Seven s and d bosons between the U(5), O(6) and SU(3) limits: the lowest L = 0 level

In the interacting boson model of a nucleus, seven bosons occupy one s and five d states. With n_d the number of d bosons, d̃_m = (−1)^m d_(−m) and T_k = [d† × d̃] coupled to rank k,
H = 25 n_d − Q·Q − T₄·T₄, Q = d†s + s†d̃ − 0.6 (√7/2) T₂,
in units of the quadrupole strength. Bound E, the lowest energy with angular momentum L = 0.

After allowing for any numerical error, bounds are rounded outwards (lower ones down, upper ones up), and gaps come from the printed numbers. In the pair matrices, diagonal elements are rounded down, and the others away from zero.

Q = 0.4 Q′ + 0.6 Q″ mixes generators of O(6) and SU(3), so Q·Q = 0.4 Q′·Q′ + 0.6 Q″·Q″ − 0.42 T₂·T₂. In the labels σ of O(6) and τ of O(5), Q′·Q′ = σ(σ + 4) − τ(τ + 3), while Q″·Q″ = C/2 − 3L(L + 1)/8 with the SU(3) Casimir C = λ² + μ² + λμ + 3λ + 3μ, and T₂·T₂ = [4n_d(n_d + 5) − 4τ(τ + 3) + L(L + 1)]/14. Also T₄·T₄ = 18n_d(n_d + 5)/35 − [3τ(τ + 3) + L(L + 1)]/14. So at L = 0, H = f − 0.4 σ(σ + 4) − 0.3 C, with f = (806/35) n_d − (69/175) n_d² + (173/350) τ(τ + 3), and E is at least the sum of the parts' minima. This L allows τ = 0, 3, 6 with n_d = τ, τ + 2, …, and f is least at n_d = 0, τ = 0. With σ ≤ 7 and C ≤ 14·17 (at λ = 14, μ = 0), E ≥ 0 − 30.8 − 71.4 ≥ −102.20. The first two parts both conserve τ, and together are tridiagonal in n_d, since σ(σ + 4) = 7·11 − P†P with P = d̃·d̃ − s². At τ = 0 the diagonal is (−14, 25.68, 12006/175, 20086/175) and the off-diagonal −0.4·(√420, √560, √324), with no eigenvalue below −15.67. Next, τ = 3 has none below 47.50 and τ = 6 none below 119.86. So E ≥ −15.67 − 71.4 ≥ −87.07.

H is also a sum over 21 pairs, once one-body terms are shared among 6 partners. On the pair states (s², d²) of spin 0, (sd, d²) of spin 2 and d² of spin 4, the pair Hamiltonian, rounded so that its lowest eigenvalues can only fall, is [−1.6667, −4.4722; −4.4722, 2.33], [0.7616, 2.245; 2.245, 6.4314] and 6.8014, with lowest eigenvalues ≥ −4.5668, −0.0197 and 6.8014. So E ≥ 21·(−4.5668) ≥ −95.91. Fixing ⟨L·L⟩ = 0 gives −62.80. That optimum is no state, since its unrounded moments give ⟨|d†s − s†d̃|²⟩ ≈ −16 and ⟨T₃·T₃⟩ ≈ −2.6.

Squares of one-body operators can't be negative, so they can be subtracted from H first, as can any multiple of L·L, which vanishes in this sector. The best choice, rounded, is O₁†·O₁ + 0.86 L·L, with O₁ = −0.43 d†s + 1.17 s†d̃ + 0.26 (√7/2) T₂. The pair matrices become [−1.9749, −2.2223; −2.2223, 10.1976], [−2.0541, 1.8851; 1.8851, 9.4263] and −2.362, with lowest eigenvalues ≥ −2.368, −2.3558 and −2.362. So E ≥ 21·(−2.368) ≥ −49.73. Unrounded, the bound is −49.68. Reoptimized, it falls to −54.65 without the squares of rank 2, while any other one kind can be left out to these digits.

The lowest L = 0 states of the three symmetry limits, and diagonalization (72 states), give upper bounds. The relaxations' moments are uncertified.
source | bound on E | ⟨n_d⟩ | ⟨n_d²⟩ | ⟨Q·Q⟩ | ⟨T₄·T₄⟩
U(5) vibrator | ≤ −34.99 | 0 | 0 | 35.00 | 0
O(6) γ-soft rotor | ≤ −26.73 | 2.63 | 9.00 | 80.98 | 11.38
SU(3) rotor | ≤ −4.61 | 4.31 | 20.36 | 92.43 | 19.87
diagonalization | ≤ −48.73 | 0.80 | 2.02 | 65.80 | 3.02
with squares (40 ms) | ≥ −49.68 | 0.92 | 2.43 | 69.13 | 3.59
pairs and L·L (30 ms) | ≥ −62.80 | 1.04 | 7.30 | 81.32 | 7.56
So −49.68 ≤ E ≤ −48.73, with the lower bound from the unrounded squares, which aren't printed. Relative to the quadrupole energy 65.80, the gaps are 81% for the separate Casimirs, 58% for the tridiagonal bound, 21% for pairs with ⟨L·L⟩ fixed and 1.4% with squares.

Two lower bounds and the upper bound, for even L up to 8:
L | tridiagonal | with squares | E ≤
0 | −87.07 | −49.68 | −48.73
2 | −65.23 | −44.50 | −35.04
4 | −39.57 | −32.34 | −16.18
6 | −10.19 | −13.15 | 7.51
8 | 22.81 | 13.11 | 35.58
E(2) − E(0) lies between 4.23 and 14.64, and the ratio [E(4) − E(0)]/[E(2) − E(0)] between 1.18 and 7.70.